Raising a lower bound with many small moment matrices: 7 electrons in 6 orbitals of the cyanomethyl radical with its C1–C2–N angle at 180°

The cyanomethyl radical (C₂H₂N, SMILES [CH2]C#N, with its heavy atoms numbered from the left), with its C1–C2–N angle set to 180°. Bond lengths in Å: C1–C2 1.35; C2–N 1.16. We keep 7 electrons in 6 localized ROHF/6-31G orbitals of the doublet, and freeze the other 14. Filled in the mean field: 1 = σ(C1–C2), 2 = sp(N), 3 = π(C2–N). Half filled: 4 = p(C1) − p(N). Empty: 5 = π*(C2–N), 6 = σ*(C1–C2).

Let a_p and b_p remove an up and a down electron from orbital p, and E_pq = a_p†a_q + b_p†b_q. Then H = Σ h_pq E_pq + ½ Σ (pq|rs) (E_pq E_rs − δ_qr E_ps) is defined by these rounded integrals, with h_pq = h_qp and (pq|rs) = (qp|rs) = (rs|pq). Any others are set to zero. That can drop small repulsion integrals, apart from their mean field, which we add to h. With that and the rounding, this H is only a model of the active space. Energies are in millihartree.
h11 = −3404, h22 = −2992, h33 = −2930, h44 = −2334, h55 = −2565, h66 = −2128, h12 = 22, h16 = 178, h26 = 30, h34 = 86, h35 = 10, h45 = −213
(11|11) = 743, (11|22) = 246, (11|33) = 405, (11|44) = 458, (11|55) = 447, (11|66) = 687, (22|22) = 767, (22|33) = 452, (22|44) = 243, (22|55) = 466, (22|66) = 244, (33|33) = 489, (33|44) = 308, (33|55) = 495, (33|66) = 395, (44|44) = 481, (44|55) = 339, (44|66) = 474, (55|55) = 524, (55|66) = 444, (66|66) = 689
(13|13) = 30, (14|14) = 36, (15|15) = 28, (16|16) = 149, (23|23) = 38, (25|25) = 50, (34|34) = 56, (35|35) = 133, (36|36) = 15, (45|45) = 67, (46|46) = 27, (56|56) = 31
(11|16) = −19, (11|34) = 69, (11|35) = 112, (11|45) = −41, (22|16) = −40, (22|26) = −30, (22|34) = −114, (22|35) = −139, (22|45) = 120, (33|16) = −71, (33|34) = −54, (33|45) = 65, (44|16) = 76, (44|34) = 62, (44|45) = −74, (55|16) = −76, (55|34) = −43, (55|45) = 56, (66|34) = 68, (66|35) = 102, (66|45) = −57
(13|14) = 24, (13|15) = 23, (13|56) = −28, (14|46) = 27, (14|56) = −21, (15|36) = −19, (15|56) = −23, (16|34) = 30, (16|35) = −49, (16|45) = −50, (23|24) = −22, (23|25) = −40, (24|25) = 25, (34|35) = 49, (34|45) = −55, (35|45) = −36, (36|56) = 16

E₀ is the lowest energy of this finite-basis H for 7 electrons with total spin 1/2. ⟨H⟩ is linear in the moments γ_pq = ⟨E_pq⟩ and Γ(pq|rs) = ⟨E_pq E_rs⟩ − δ_qr γ_ps, the spin-free one- and two-electron reduced density matrices (RDMs). As H is real, we can take the state to be real, with γ_pq = γ_qp and Γ(pq|rs) = Γ(rs|pq) = Γ(qp|sr). Minimizing ⟨H⟩ over all values of the moments that meet a chosen set of necessary conditions is a semidefinite program, and gives a lower bound (the variational 2-RDM method, or bootstrap).

Our operators are the excitations E_pq, the triplet excitations M_pq = √6 b_p†a_q, the singlet pairs S_pq = b_q a_p + b_p a_q, the triplet pairs T_pq = √6 a_q a_p, the hole pairs S† and T†, and c_p = √2 a_p and c†. The square roots only clear fractions. Averaging a state over all directions of its spin leaves γ and Γ unchanged, so we always do so, for trial states too. Then γ and Γ determine the averages of our operators' products. Normal ordering gives
⟨M_pq†M_rs⟩ = 3δ_pr γ_qs − Γ(qp|rs) − 2Γ(qs|rp)
⟨S_pq†S_rs⟩ = Γ(pr|qs) + Γ(ps|qr)

The N-representability conditions that we impose are:
- Sum rules, two for the number of electrons and one for the total spin: Σ γ_pp = 7, Σ_r Γ(pq|rr) = 6γ_pq and Σ Γ(pq|qp) = −12.
- Box bounds: 0 ≤ γ_pp ≤ 2, 0 ≤ Γ(pp|qq) ≤ 4, and any other γ is within ±1 and Γ within ±2.
- ⟨A†A⟩ ≥ 0 for each single operator A above.
- The square O†O has ⟨O†O⟩ ≥ 0 for every real combination O of the operators in a chosen basis, so that their moment matrix ⟨A†B⟩ is positive semidefinite. It has a block for each type of operator, and the constant 1 counts as type E. Complete blocks give the P (S, T), Q (S†, T†) and G (E, M) conditions.

This H is small enough to diagonalize, so we do that first. To make a trial state, we take the main kets of the exact lowest state, and optimize and round their amplitudes. This trial state, which we don't normalize, gives an upper bound. In its kets, pq creates the singlet pair a_p†b_q† + a_q†b_p†, pp creates a_p†b_p†, and a lone p creates a_p†.
ψ = 200|11 22 33 4⟩ − 27|11 22 45 3⟩ − 27|11 22 55 4⟩ − 17|11 22 44 3⟩ − 13|11 22 35 4⟩ + 13|11 22 44 5⟩ − 11|22 33 66 4⟩ + 8|11 22 33 5⟩ − 7|11 22 55 3⟩ − 6|11 33 55 4⟩ − 5|14 22 33 6⟩ + 5|16 22 33 5⟩ + 4|11 33 44 5⟩ + 4|16 22 44 3⟩ − 3|13 22 56 4⟩ − 3|16 22 33 4⟩ + 2|16 22 35 4⟩ − 2|22 33 55 4⟩ + 2|22 55 66 4⟩ + |22 45 66 3⟩
Its energy is U ≈ −12837.651, and its correlation energy, counted from its first ket, is 53. The orbitals hold 1.99, 2.00, 1.92, 1.01, 0.07 and 0.01 electrons. By the gap we mean U minus the lower bound, and by a gain or loss a rise or fall of the lower bound. We also solve with complete blocks beforehand, and use that bound and E₀ to judge our progress and decide when to stop.

We start with these operators in the basis:
Complete blocks: E, S†, T, T†
The bound is then −12855.35.

Small matrices are cheaper than large ones, so instead of enlarging that basis we now choose small sets of operators of one type, and require each set's own moment matrix to be positive semidefinite. Sets may overlap. A step can start a new set, extend one, or merge two, and its cost is the number of new entries below the diagonal. At each step we look for moves that would rule out the current minimizer, and shortlist them by cheap estimates that use ψ. We try each candidate by solving again, and keep the one that gains most for its cost. Those that we show or work through are picked afterwards: the best of each sort of move, and a random sample of the others. Choices are made before rounding, and ties or very near ties are broken arbitrarily. Gains, losses and computed bounds follow from the rounded gaps, so a very small gain or loss shows as zero. Moments, matrix entries, weights and other diagnostics are each rounded from unrounded values, so they can disagree in the last digits, or show as zero when small. Numbers are computed in floating point unless they are called proved. Proved bounds are rounded outwards, and the windows between them come from the printed numbers, as do percentages. By the minimizer we mean the optimal moments, taken near their analytic centre if they aren't unique.

The dual solution is a certificate: it writes ⟨H⟩ as the bound plus nonnegative terms, such as weighted squares. A term's slack is its value in ψ, so the slacks add up to the gap and show where the bound, or ψ, falls short. In a tight certificate, an operator's square can therefore have a large weight only if the operator nearly annihilates ψ. A certificate's split into squares isn't unique, so squares that we quote in different places can come from different splits.

Step 1. The gap is 17.70. We try 18 candidates, and show 6.
Slack in each block or other part of the certificate, leaving out any that rounds to zero: box bounds 0.2, single operators 1.0, E 9.9, S† 5.3, T 0.3, T† 1.0.
The minimizer has Γ(16|16) = −0.173 (−0.11 in ψ; coefficient 149 in ⟨H⟩, counting every term with this moment), Γ(11|66) = 0.012 (0.005 in ψ), γ11 = 1.98, γ66 = 0.016 and Γ(16|61) = 0.012. For O = M16 − 0.1 M61,
⟨O†O⟩ = [3γ66 − 2Γ(11|66) − Γ(16|61)] + 0.01[3γ11 − 2Γ(11|66) − Γ(16|61)] + 0.6Γ(16|16) = 0.012 + 0.059 − 0.104 = −0.033, against 0.016 in ψ.
candidate | a violated O | ⟨O†O⟩ | in ψ | cost | gain
start {M11, M33} | M11 + 0.5 M33 | −0.010 | 0.037 | 1 | 0.18
start {M16, M53, M61} | M16 − 0.1 M61 + 0.04 M53 | −0.040 | 0.019 | 3 | 2.34
start {M16, M61} | M16 − 0.1 M61 | −0.033 | 0.016 | 1 | 1.69
start {M35, M53} | M35 − 0.17 M53 | −0.013 | 0.077 | 1 | 0.05
start {S44, S55, S66} | S44 + 0.7 S55 + 0.7 S66 | −0.35 | 0.11 | 3 | 1.17
start {S45, S66} | S66 + 0.3 S45 | −0.0080 | 0.018 | 1 | 0.12
We start {M16, M61}.

Step 2. The gap is 16.01. We try 18 candidates, and show 5.
The off-diagonal moments that lower the minimizer's energy most, relative to ψ, are Γ(35|35) = −0.31 (−0.25 in ψ; coefficient 133 in ⟨H⟩), Γ(16|16) = −0.15 (−0.11 in ψ; coefficient 149 in ⟨H⟩), Γ(22|35) = 0.022 (0.000 in ψ; coefficient −278 in ⟨H⟩) and Γ(45|45) = −0.07 (0.01 in ψ; coefficient 67 in ⟨H⟩).
candidate | a violated O | ⟨O†O⟩ | in ψ | cost | gain
add M34 to {M16, M61} | M16 + 0.1 M34 − 0.08 M61 | −0.0019 | 0.0068 | 2 | 0.10
add M44 to {M16, M61} | M16 − 0.07 M61 − 0.06 M44 | −0.011 | 0.0067 | 2 | 0.73
start {M16, M35, M53} | M35 − 0.6 M16 − 0.2 M53 | −0.023 | 0.11 | 3 | 0.10
start {S33, S55} | S55 + 0.2 S33 | −0.048 | 0.025 | 1 | 0.70
start {S44, S66} | S44 + S66 | −0.19 | 0.059 | 1 | 0.41
We start {S33, S55}.

Step 3. The gap is 15.31. We try 18 candidates, and show 4.
Terms with most slack, taking at most one from each block: the square of E45 − 0.86 E34 − 0.73 E66 + 2.03 + … with weight 115 has 2.3; the square of S11† + 0.99 S44† + 0.7 S33† + 0.69 S35† + … with weight 26 has 1.6; the square of T16† − 0.42 T35† − 0.14 T34† − 0.04 T26† + … with weight 93 has 1.0.
The minimizer has Γ(35|35) = −0.309 (−0.25 in ψ; coefficient 133 in ⟨H⟩), Γ(22|22) = 2.00, Γ(23|23) = 0.01, Γ(25|25) = −0.074, Γ(33|33) = 1.91 and Γ(55|55) = 0.0500. For O = S55 + 0.16 S33 + 0.04 S22,
⟨O†O⟩ = 2Γ(55|55) + 0.0512Γ(33|33) + 0.0032Γ(22|22) + 0.64Γ(35|35) + 0.16Γ(25|25) + 0.0256Γ(23|23) = 0.1000 + 0.0978 + 0.0064 − 0.1978 − 0.0118 + 0.0003 = −0.0051, against 0.0088 in ψ.
candidate | a violated O | ⟨O†O⟩ | in ψ | cost | gain
add M53 to {M16, M61} | M16 − 0.08 M61 + 0.04 M53 | −0.010 | 0.010 | 2 | 0.65
add S22 to {S33, S55} | S55 + 0.16 S33 + 0.04 S22 | −0.0051 | 0.0088 | 2 | 0.12
start {S13, S15, S56} | S56 − 0.2 S15 − 0.1 S13 | −0.0059 | 0.010 | 3 | 0.09
start {S44, S66} | S66 + 0.9 S44 | −0.15 | 0.050 | 1 | 0.35
We start {S44, S66}.

Step 4. The gap is 14.96. We try 18 candidates, and show 7.
The minimizer has Γ(45|45) = −0.044 (0.01 in ψ; coefficient 67 in ⟨H⟩), Γ(33|44) = 1.92, Γ(34|43) = −0.95, Γ(34|44) = 0.09, Γ(35|45) = 0.05, Γ(44|44) = 0.019 and Γ(55|55) = 0.05. For O = S44 + 0.7 S55 − 0.2 S34,
⟨O†O⟩ = 2Γ(44|44) + 0.98Γ(55|55) + 0.04[Γ(33|44) + Γ(34|43)] + 2.8Γ(45|45) − 0.8Γ(34|44) − 0.56Γ(35|45) = 0.038 + 0.049 + 0.039 − 0.123 − 0.072 − 0.028 = −0.097, against 0.054 in ψ.
candidate | a violated O | ⟨O†O⟩ | in ψ | cost | gain
merge {S33, S55} and {S44, S66} | S55 + 0.8 S44 + 0.4 S66 + 0.2 S33 | −0.13 | 0.080 | 4 | 0.52
add M44 to {M16, M61} | M16 − 0.08 M61 − 0.06 M44 | −0.011 | 0.0093 | 2 | 0.69
add S22 to {S33, S55} | S55 + 0.16 S33 + 0.04 S22 | −0.0053 | 0.0088 | 2 | 0.11
add S34 to {S33, S55} | S55 + 0.17 S33 − 0.1 S34 | −0.015 | 0.0087 | 2 | 0.29
add S34 to {S44, S66} | S44 + 0.8 S66 − 0.2 S34 | −0.016 | 0.021 | 2 | 0.08
start {S34, S44, S55} | S44 + 0.7 S55 − 0.2 S34 | −0.10 | 0.054 | 3 | 0.41
start {S44, S55} | S44 + 0.7 S55 | −0.036 | 0.10 | 1 | 0.03
We add M44 to {M16, M61}.

Step 5. The gap is 14.27. We try 18 candidates, and show 5.
The minimizer has Γ(45|45) = −0.048 (0.01 in ψ; coefficient 67 in ⟨H⟩), Γ(44|44) = 0.023, Γ(46|46) = −0.017, Γ(55|55) = 0.050, Γ(56|56) = −0.003 and Γ(66|66) = 0.01. For O = S44 + 0.7 S55 + 0.6 S66,
⟨O†O⟩ = 2Γ(44|44) + 0.98Γ(55|55) + 0.72Γ(66|66) + 2.8Γ(45|45) + 2.4Γ(46|46) + 1.68Γ(56|56) = 0.046 + 0.049 + 0.007 − 0.134 − 0.041 − 0.005 = −0.078, against 0.11 in ψ.
candidate | a violated O | ⟨O†O⟩ | in ψ | cost | gain
merge {S33, S55} and {S44, S66} | S55 + 0.8 S44 + 0.4 S66 + 0.2 S33 | −0.14 | 0.080 | 4 | 0.55
add M35 to {M16, M44, M61} | M16 − 0.2 M35 − 0.08 M61 − 0.07 M44 | −0.0051 | 0.014 | 3 | 0.23
add M53 to {M16, M44, M61} | M16 − 0.08 M61 − 0.04 M44 + 0.04 M53 | −0.010 | 0.010 | 3 | 0.59
add S45 to {S44, S66} | S44 + 0.9 S66 − 0.5 S45 | −0.015 | 0.024 | 2 | 0.07
start {S34, S44, S55} | S44 + 0.7 S55 − 0.2 S34 | −0.10 | 0.054 | 3 | 0.38
We add M53 to {M16, M44, M61}.

Step 6. The gap is 13.68. We try 18 candidates, and show 5.
The minimizer has Γ(45|45) = −0.049 (0.01 in ψ; coefficient 67 in ⟨H⟩), Γ(33|44) = 1.92, Γ(34|43) = −0.95, Γ(34|44) = 0.09, Γ(35|45) = 0.04, Γ(44|44) = 0.029 and Γ(55|55) = 0.05. For O = S44 + 0.7 S55 − 0.2 S34,
⟨O†O⟩ = 2Γ(44|44) + 0.98Γ(55|55) + 0.04[Γ(33|44) + Γ(34|43)] + 2.8Γ(45|45) − 0.8Γ(34|44) − 0.56Γ(35|45) = 0.058 + 0.049 + 0.039 − 0.137 − 0.072 − 0.022 = −0.085, against 0.054 in ψ.
candidate | a violated O | ⟨O†O⟩ | in ψ | cost | gain
merge {S33, S55} and {S44, S66} | S55 + 0.8 S44 + 0.5 S66 + 0.2 S33 | −0.15 | 0.081 | 4 | 0.63
add M35 to {M16, M44, M53, M61} | M35 − 0.6 M16 − 0.2 M53 + 0.1 M44 | −0.039 | 0.063 | 4 | 1.33
add M55 to {M16, M44, M53, M61} | M16 + 0.4 M55 − 0.07 M61 − 0.04 M44 | −0.0056 | 0.022 | 4 | 0.19
start {S34, S44, S55} | S44 + 0.7 S55 − 0.2 S34 | −0.085 | 0.054 | 3 | 0.30
start {S44, S55} | S44 + 0.8 S55 | −0.036 | 0.11 | 1 | 0.02
We add M35 to {M16, M44, M53, M61}.

Step 7. The gap is 12.35. We try 18 candidates, and show 5.
candidate | a violated O | ⟨O†O⟩ | in ψ | cost | gain
merge {S33, S55} and {S44, S66} | S55 + 0.8 S44 + 0.5 S66 + 0.2 S33 | −0.18 | 0.081 | 4 | 0.71
add S44 to {S33, S55} | S55 + 0.8 S44 + 0.1 S33 | −0.12 | 0.063 | 2 | 0.30
start {M11, M66} | M11 + 0.7 M66 | −0.0046 | 0.010 | 1 | 0.08
start {S14, S46} | S46 + 0.07 S14 | −0.0037 | 0.0047 | 1 | 0.08
start {S34, S44, S55} | S44 + 0.8 S55 − 0.2 S34 | −0.12 | 0.066 | 3 | 0.31
We merge {S33, S55} and {S44, S66}.

Step 8. The gap is 11.64. We try 18 candidates, and show 5.
Slack by part: E 7.0, M 0.8, S 0.4, S† 2.0, T 0.5, T† 0.9.
Off the diagonal, the energy is lowered most by Γ(35|35) = −0.30 (−0.25 in ψ; coefficient 133 in ⟨H⟩), Γ(16|16) = −0.138 (−0.107 in ψ; coefficient 149 in ⟨H⟩), γ45 = 0.076 (0.068 in ψ; coefficient −426 in ⟨H⟩) and Γ(22|34) = 0.219 (0.206 in ψ; coefficient −228 in ⟨H⟩).
candidate | a violated O | ⟨O†O⟩ | in ψ | cost | gain
add M55 to {M16, M35, M44, M53, M61} | M16 + 0.3 M55 + 0.2 M35 − 0.07 M61 | −0.0058 | 0.013 | 5 | 0.14
add S11 to {S33, S44, S55, S66} | S66 + 0.9 S55 + 0.15 S33 + 0.1 S11 | −0.031 | 0.016 | 4 | 0.47
start {M11, M66} | M11 + 0.6 M66 | −0.0041 | 0.0094 | 1 | 0.07
start {S33, S34, S55} | S55 + 0.16 S33 − 0.1 S34 | −0.0060 | 0.0067 | 3 | 0.03
start {S34, S44, S66} | S44 + S66 − 0.2 S34 | −0.0036 | 0.025 | 3 | 0.01
We add S11 to {S33, S44, S55, S66}.

Step 9. The gap is 11.17. We try 18 candidates, and show 5.
Terms with most slack: the square of E45 − 0.91 E44 − 0.9 E66 + 2.97 + … with weight 103 has 1.9; the square of T16† − 0.35 T35† − 0.15 T34† − 0.05 T26† + … with weight 110 has 0.9; the square of S44† − 0.69 S34† + 0.57 S35† + 0.5 S22† + … with weight 28 has 0.8.
The minimizer has Γ(35|35) = −0.2992 (−0.25 in ψ; coefficient 133 in ⟨H⟩), Γ(35|45) = 0.054 (0.022 in ψ; coefficient −72 in ⟨H⟩), Γ(33|33) = 1.90, Γ(33|34) = 0.082, Γ(33|44) = 1.93, Γ(34|43) = −0.96 and Γ(55|55) = 0.0527. For O = S55 + 0.16 S33 − 0.1 S34,
⟨O†O⟩ = 2Γ(55|55) + 0.0512Γ(33|33) + 0.01[Γ(33|44) + Γ(34|43)] + 0.64Γ(35|35) − 0.4Γ(35|45) − 0.064Γ(33|34) = 0.1054 + 0.0973 + 0.0097 − 0.1915 − 0.0216 − 0.0052 = −0.0059, against 0.0067 in ψ.
candidate | a violated O | ⟨O†O⟩ | in ψ | cost | gain
add M43 to {M16, M35, M44, M53, M61} | M35 − 0.15 M53 − 0.1 M43 + 0.1 M44 | −0.017 | 0.017 | 5 | 0.42
start {M22, M66} | M22 − 0.2 M66 | −0.00077 | 0.00055 | 1 | 0.01
start {S14, S46} | S46 + 0.07 S14 | −0.0038 | 0.0047 | 1 | 0.04
start {S33, S34, S55} | S55 + 0.16 S33 − 0.1 S34 | −0.0059 | 0.0067 | 3 | 0.02
start {S36, S46} | S36 + 0.6 S46 | −0.00093 | 0.0085 | 1 | 0.00
We add M43 to {M16, M35, M44, M53, M61}.

Step 10. The gap is 10.75. We try 18 candidates, and show 8.
candidate | a violated O | ⟨O†O⟩ | in ψ | cost | gain
add M45 to {M16, M35, M43, M44, M53, M61} | M35 − 0.2 M45 − 0.15 M53 + 0.12 M44 − 0.1 M43 + 0.01 M61 | −0.0021 | 0.016 | 6 | 0.10
add M54 to {M16, M35, M43, M44, M53, M61} | M35 − 0.15 M53 + 0.1 M44 + 0.1 M54 − 0.08 M43 | −0.014 | 0.021 | 6 | 0.49
add S22 to {S11, S33, S44, S55, S66} | S66 + 0.8 S55 + 0.4 S44 + 0.13 S33 + 0.1 S11 + 0.03 S22 | −0.0023 | 0.028 | 5 | 0.03
start {M11, M66} | M11 + 0.9 M66 | −0.0023 | 0.011 | 1 | 0.01
start {M22, M66} | M22 − 0.2 M66 | −0.00089 | 0.00055 | 1 | 0.03
start {M35, M45, M55} | M55 + 0.7 M45 + 0.2 M35 | −0.015 | 0.074 | 3 | 0.02
start {M45, M55} | M55 + 0.7 M45 | −0.0064 | 0.079 | 1 | 0.01
start {S14, S46} | S46 + 0.1 S14 | −0.0032 | 0.0071 | 1 | 0.05
We add M54 to {M16, M35, M43, M44, M53, M61}.

We stop here, because the gap meets our target of 10.39. We did try 18 more candidates, which would have gained up to 0.17, but we leave them out. We end with 2 sets and 31 entries, for which the bound is −12847.91 and the gap is 10.26:
set | loss if removed
M16, M35, M43, M44, M53, M54, M61 | 3.82
S11, S33, S44, S55, S66 | 1.42

Completing every block, which gives all of P, Q and G, would leave a gap of 9.06. Adding the T1 and T2 conditions as well, ⟨O†O + OO†⟩ ≥ 0 for every cubic O, would leave 1.612.

The sum-of-squares certificate for the conditions that we chose, rounded to rational numbers and verified in exact arithmetic, proves E₀ ≥ −12847.92. These are some of its main squares:
weight | operator | slack
563 | E16 + 0.17 E44 − 0.11 E35 − 0.14 + … | 1.1
195 | E35 + 0.65 E11 + 0.58 E66 − 1.65 + … | 0.5
118 | E66 + 0.89 E11 + 0.81 E44 − 2.48 + … | 0.7
110 | M16 − 0.17 M35 − 0.07 M61 − 0.06 M44 + … | 0.4
79 | E45 − 0.71 E44 − 0.71 E34 + 0.8 + … | 0.9
39 | M35 − 0.15 M53 + 0.12 M44 − 0.08 M43 + … | 0.3
Since E16 takes an electron from the nearly empty σ*(C1–C2), it nearly annihilates ψ, and its square averages to only 0.012 there.
The sum E11 + E66 counts the electrons in σ(C1–C2) and σ*(C1–C2) together, and that number fluctuates much less than its parts: its variance is 0.00037 in ψ, against 0.017 for E11 alone.
The sum E11 + E66 counts the electrons in σ(C1–C2) and σ*(C1–C2) together, and that number fluctuates much less than its parts: its variance is 0.00037 in ψ, against 0.016 for E66 alone.

With the trial state, we have proved −12847.92 ≤ E₀ ≤ −12837.65, a window of 10.27, or 19% of ψ's correlation energy. Our earlier diagonalization gave E₀ ≈ −12838.51, so the lower bound is off by 9.41 and the upper by 0.86.